Bosons with frustrated hopping on the triangular bilayer at filling 2/3

Each site of the infinite triangular bilayer (one layer directly above the other) holds any number of bosons, n = b†b. A site has 6 in-plane bonds and 1 interlayer bond.
H = Σ_in-plane K_ij + 2 Σ_interlayer K_ij + Σ u_i, with K_ij = b_i†b_j + h.c. and u = 15n(n − 1).
Bound e, the lowest energy per site at mean density ⟨n⟩ = 2/3.

Bounds and percentage ranges are rounded outwards (lower ends down, upper ends up). Gaps and other percentages come from the printed numbers.

Anderson's bound writes H as a sum of overlapping cluster Hamiltonians h, each at least its lowest level. A chemical potential handles the density: replacing u by v = u − 1.07n shifts e by −107/150. Each h conserves N = Σ n, so small N can be diagonalized (levels at or near the minimum are rounded down, to certified floors). For the tail of large N, h is bounded by a sum of one-site floors, since ±K_ij ≤ n_i + n_j.
An in-plane bond has h = K₁₂ + (1/8)(v₁ + v₂). On |0, 2⟩, |1, 1⟩, |2, 0⟩ it is [3.4825, √2, 0; √2, −0.2675, √2; 0, √2, 3.4825]. For N = 0…2 the lowest levels are 0, −1.1338, −1.134. For whole n the floor is 1.875n² − 3.00875n ≥ 3n − 4.5175 on each end, so h ≥ 3N − 9.035, which is at least −0.035 from N = 3 on.
An interlayer bond has 2 times the h of an in-plane bond.
So e ≥ 107/150 + 3 × (−1.134) + 1/2 × (−2.268) ≥ −3.823.

Trial states bound e from above. The best Gutzwiller product of one-site states that was found has probabilities P(0), P(1), … ≈ 0.345, 0.643, 0.012, <0.001, … with |⟨b⟩| = 0.60; its phases are optimized over a 6-site cell. From its unrounded amplitudes, on-site energy 0.356 and hopping −1.771 give e ≤ −1.415. Products of clusters of 2 sites, holding all the interlayer bonds, give −1.504. Those of 4 sites, holding 1/6 of the in-plane bonds and all the interlayer bonds, give −1.519.

In the table, a cluster's bonds first have equal weights within a class, each with its share of its ends. Then each u, n and bond gets its own weight. The chemical potential is optimized for every entry. Sectors up to the listed N (lower for a row's smaller clusters) are certified one by one. Gaps from the reweighted bounds to −1.519 are relative to T = 1.87, the size of the hopping energy in the cluster product.
clusters | sites | N ≤ | states in the largest sector | e ≥ (equal) | e ≥ (reweighted) | gap | seconds
bonds | 2, 2 | 24 | 25 | −3.822 | −3.822 | 123% | 0.2
pairs of adjacent bonds of one class + interlayer bonds | 3, 2 | 5 | 21 | −3.743 | −3.734 | 118% | 0.1
triangles + interlayer bonds | 3, 2 | 5 | 21 | −2.202 | −2.143 | 33% | 0.1
two triangles on one bond + interlayer bonds | 4, 2 | 7 | 120 | −2.504 | −2.050 | 28% | 0.2

Once averaged over the lattice's symmetries, a state has the same ⟨n⟩, ⟨u⟩ and ⟨K⟩ throughout each class, and reweighting exploits that. The optimum of the equally weighted two triangles on one bond + interlayer bonds has these uncertified averages:
part | averages | its best share of the class's u or K
α: 2 sites of degree 2 | ⟨n⟩ = 0.69, ⟨u⟩ = 0.88 | 0.22
β: 2 sites of degree 3 | ⟨n⟩ = 0.74, ⟨u⟩ = 0.25 | 0.37
4 in-plane bonds α–β | ⟨K⟩ = −0.90 | 0.67
1 in-plane bond β–β | ⟨K⟩ = 0.46 | 0.33
γ: 2 sites of degree 1 | ⟨n⟩ = 0.50, ⟨u⟩ = 0.00 | 0.41
1 interlayer bond γ–γ | ⟨K⟩ = −1.00 | 1.00
After reweighting, ⟨u⟩ = 0.41 on sites, ⟨K⟩ = −0.48 on in-plane bonds and ⟨K⟩ = −1.03 on interlayer bonds. Leaving the weights of n, of u or of the bonds unoptimized gives −2.119, −2.088 or −2.390. With all weights free, also making equivalent sites agree on every P(n) up to n = 4 gives −2.048. Thus −2.048 ≤ e ≤ −1.519, and the Gutzwiller bound is too high by 5.5% to 34% of T.

With the hopping scaled by s, using reweighted two triangles on one bond + interlayer bonds:
s | e ≥ | Gutzwiller e ≤ | its largest |⟨b⟩|
1/4 | −0.423 | −0.294 | 0.50
1/2 | −0.911 | −0.624 | 0.53
3/4 | −1.456 | −0.996 | 0.56
5/4 | −2.682 | −1.882 | 0.63
3/2 | −3.345 | −2.396 | 0.66
2 | −4.742 | −3.548 | 0.70
As e is concave in s, the true hopping energy at s = 1 is at least (−4.742 + 1.519)/1 = −3.223 and at most (−1.519 + 0.423)/0.75 < −1.461.